Bound states of a waveguide junction with four leads

· · · · · A · ·
· · · · B C D ·
· · ↑ · · E · ·
· · F G H I J K
← L M · · N · ↓
· ↓ · · · O · ·

The lettered columns are 5, 3, 5, 4, 4, 5 and 4 wide, and the rows, from the top, 3, 5, 5, 5, 5 and 4 high. Each arrow continues its row or column to infinity. With hard walls, bound the eigenvalues λₙ of −∇² below the continuum.

Bounds are rounded outwards (lower ones down, upper ones up). Gaps and binding energies come from the printed numbers.

The leads are 3, 4 and 5 wide, so the continuum's edge is π²/25 = 0.3947842. Hersch's method gives each shared border its own number p, and adds p∫ψ² over that border to the energy on one side and −p∫ψ² on the other, which changes nothing in total. Each piece then separates into intervals with these Robin coefficients at their ends (∞ at walls), and λ₁ is at least the lowest piece's level. The table gives each interval's two coefficients and its ground state, with rounded constants and coordinates measured within the piece, and adds up the exact levels, each rounded down.

piece | x ends: ground state | y ends: ground state | level ≥
A | (∞, ∞): sin(πx/4) | (−0.61, ∞): sinh(0.572(3−y)) | 0.616 − 0.327 = 0.289
B | (∞, −0.38): sinh(0.329x) | (∞, ∞): sin(πy/5) | −0.109 + 0.394 = 0.285
C | (0.38, 0.35): cos(0.381x − 0.78) | (0.4, 0.61): sin(0.370(5−y) + 0.55) | 0.145 + 0.136 = 0.281
D | (−0.35, ∞): sinh(0.323(5−x)) | (∞, ∞): sin(πy/5) | −0.105 + 0.394 = 0.289
E | (∞, ∞): sin(πx/4) | (−0.55, −0.4): cosh(0.571(5−y) − 0.87) | 0.616 − 0.327 = 0.289
F | (∞, 0.12): sin(0.590x) | (−0.28, 0.9): sinh(0.257(5−y) + 0.29) | 0.348 − 0.067 = 0.281
G | (−0.12, −0.28): cosh(0.329x − 0.38) | (∞, ∞): sin(πy/5) | −0.109 + 0.394 = 0.285
H | (0.28, −0.33): cosh(0.334x + 1.2) | (∞, ∞): sin(πy/5) | −0.112 + 0.394 = 0.282
I | (0.33, 0.32): cos(0.364x − 0.74) | (0.57, 0.55): cos(0.387y − 0.97) | 0.132 + 0.149 = 0.281
J | (−0.32, 0.18): cosh(0.327(5−x) + 0.62) | (∞, ∞): sin(πy/5) | −0.108 + 0.394 = 0.286
K | (−0.18, ∞): sin(0.223(4−x)) | (0.58, ∞): sin(0.488(5−y)) | 0.049 + 0.238 = 0.287
L | (0.33, 0.22): cos(0.296x − 0.84) | (0.33, ∞): sin(0.442(5−y)) | 0.087 + 0.195 = 0.282
M | (−0.22, ∞): sin(0.325(3−x)) | (∞, 0.28): sin(0.430y) | 0.105 + 0.184 = 0.289
N | (∞, ∞): sin(πx/4) | (0.58, −0.57): sinh(0.570y + 2.4) | 0.616 − 0.325 = 0.291
O | (∞, ∞): sin(πx/4) | (∞, −0.58): sinh(0.568y) | 0.616 − 0.323 = 0.293

The leads at L, with p = −0.33, have π²/25 − 0.33² ≥ 0.285, the lead at F, with p = −0.9, has π²/9 − 0.9² ≥ 0.286 and the lead at K, with p = −0.58, has π²/16 − 0.58² ≥ 0.280. So λ₁ ≥ 0.280.

Cutting off a lead 1.5 widths down with a Robin wall of coefficient κ leaves a tail that costs at least its threshold minus κ². So λₙ is at least the smaller of that and the cut region's n-th level, which finite elements bound by Lehmann–Goerisch. The same functions, with tails that decay at the rate κ, give upper bounds. Binding is the edge minus the upper bound.

n | widest lead's κ | lower | upper | binding/edge | gap/binding
1 | 0.2875 | 0.312065 | 0.312074 | 21.0% | 0.011%
2 | 0.2696 | 0.322021 | 0.322028 | 18.4% | 0.0096%
3 | 0.2631 | 0.325496 | 0.325507 | 17.5% | 0.016%

Neumann cuts at the arrows' tails (Robin ones in narrower leads) leave level 4 at or above 0.4319, so exactly three levels lie below the edge. The maps give the trial probabilities in percent (uncertified), with the sign of ψ, or ± where both signs matter.

n = 1, with under 1% in the leads:
 ·  ·  ·  · <1  ·  ·
 ·  ·  ·  1  3  1  ·
 ·  ·  ·  ·  4  ·  ·
 · <1  1 14 57 15  1
<1 <1  ·  ·  3  ·  ·
 ·  ·  ·  · <1  ·  ·

n = 2, with 32% in the leads:
  ·   ·   ·   ·  <1   ·   ·
  ·   ·   ·  <1  <1  <1   ·
  ·   ·   ·   ·  <1   ·   ·
  ·  <1  <1  <1  <1  <1  <1
+62  +6   ·   ·  <1   ·   ·
  ·   ·   ·   ·  <1   ·   ·

n = 3, with under 1% in the leads:
  ·   ·   ·   ·  +3   ·   ·
  ·   ·   · +11 +64 +13   ·
  ·   ·   ·   ·  +4   ·   ·
  ·  <1  <1  −1  −3  −1  <1
 <1  <1   ·   ·  <1   ·   ·
  ·   ·   ·   ·  <1   ·   ·